Four strictly correlated electrons in a row of two model atoms

On a continuous line, the density ρ is a sum of normalized peaks, with weights 2.9 for exp(−3|x|) and 1.1 for exp(−3|x − 3|). Pairs at distance d repel with w = 1/d. V is the least mean repulsion of any plan, a joint distribution of the four positions with density ρ.

Bounds on the repulsion are rounded outwards (lower ones down, upper ones up), but the terms of a sum to the nearest. Gaps come from the printed numbers.

Let N(x) be the mean number to the left of x. For falling, convex w, Seidl's plan is optimal (Colombo, De Pascale and Di Marino): draw t uniformly from (0, 1), and put the electrons where N(x) = t, t + 1, t + 2 and t + 3. It keeps the count in every interval as steady as whole numbers allow. Here the electrons' territories meet at x = −0.12, 0.16 and 2.43.

To bound its energy, cut t into K equal slices. Since w is convex, a pair's mean repulsion in a slice is at least w at its mean distance (Jensen), and at most the chord of w there, drawn across all distances that the positions' ranges allow (w at the least, if they are unbounded). For K = 5, with the chords from unrounded positions:
t | ranges of the positions | mean positions | repulsion ≥ | ≤
0 to 0.2 | −∞ to −0.66, −0.12 to −0.06, 0.16 to 0.24, 2.43 to 2.80 | −0.994, −0.093, 0.199, 2.649 | 1.110 + 0.838 + 0.274 + 3.425 + 0.365 + 0.408 ≥ 6.42 | 7.84
0.2 to 0.4 | −0.66 to −0.43, −0.06 to −0.01, 0.24 to 0.35, 2.80 to 2.97 | −0.5316, −0.0367, 0.2956, 2.8905 | 2.021 + 1.209 + 0.292 + 3.009 + 0.342 + 0.385 ≥ 7.25 | 7.67
0.4 to 0.6 | −0.43 to −0.29, −0.01 to 0.04, 0.35 to 0.52, 2.97 to 3.11 | −0.36, 0.01, 0.43, 3.03 | 2.703 + 1.266 + 0.295 + 2.381 + 0.331 + 0.385 ≥ 7.36 | 7.75
0.6 to 0.8 | −0.29 to −0.20, 0.04 to 0.09, 0.52 to 0.89, 3.11 to 3.34 | −0.244, 0.063, 0.674, 3.209 | 3.257 + 1.089 + 0.290 + 1.637 + 0.318 + 0.394 ≥ 6.98 | 7.46
0.8 to 1 | −0.20 to −0.12, 0.09 to 0.16, 0.89 to 2.43, 3.34 to ∞ | −0.160, 0.124, 1.662, 3.671 | 3.521 + 0.549 + 0.261 + 0.650 + 0.282 + 0.498 ≥ 5.76 | 7.05

Averaging over the slices, with the last upper bound standing for V in gap/V:
K | V ≥ | V ≤ | gap/V | time
1 | 5.60 | no bound | – | 0.01 s
2 | 6.40 | 11.63 | 76% | <0.01 s
5 | 6.754 | 7.554 | 12% | 0.02 s
20 | 6.832 | 6.899 | 0.98% | 0.07 s
100 | 6.8392 | 6.8442 | 0.073% | 0.3 s
500 | 6.83975 | 6.84026 | 0.0075% | 2 s

The dual certificate is the Kantorovich potential u, whose slope at x is the leftward force from the other electrons when one is at x. With u(−∞) = 0, uncertified and from unrounded positions:
x | ρ | N(x) | the others | u′ | u
−1.5 | 0.048 | 0.016 | −0.1, 0.2, 2.5 | 0.95 | 1.58
−1 | 0.22 | 0.072 | −0.1, 0.2, 2.6 | 2.02 | 2.27
−0.5 | 0.97 | 0.324 | 0.0, 0.3, 2.9 | 6.16 | 4.07
0 | 4.4 | 1.450 | −0.4, 0.4, 3.0 | 0.11 | 8.77
0.5 | 0.97 | 2.577 | −0.3, 0.0, 3.1 | −5.92 | 4.20
1 | 0.22 | 2.829 | −0.2, 0.1, 3.4 | −1.77 | 2.53
1.5 | 0.067 | 2.890 | −0.2, 0.1, 3.5 | −0.65 | 1.97
2 | 0.093 | 2.924 | −0.2, 0.1, 3.7 | −0.14 | 1.79
2.5 | 0.37 | 3.022 | −1.4, −0.1, 0.2 | −0.40 | 1.74
3 | 1.7 | 3.450 | −0.4, 0.0, 0.4 | −0.34 | 1.55
3.5 | 0.37 | 3.877 | −0.2, 0.1, 1.3 | −0.37 | 1.38
4 | 0.082 | 3.973 | −0.1, 0.1, 2.3 | −0.49 | 1.13

Moving the peaks, with their shapes fixed (K = 200):
centres | V ≥ | V ≤
0, 1.5 | 8.1139 | 8.1161
0, 2.25 | 7.2408 | 7.2427
0, 4.5 | 6.4673 | 6.4693
0, 6 | 6.2889 | 6.2911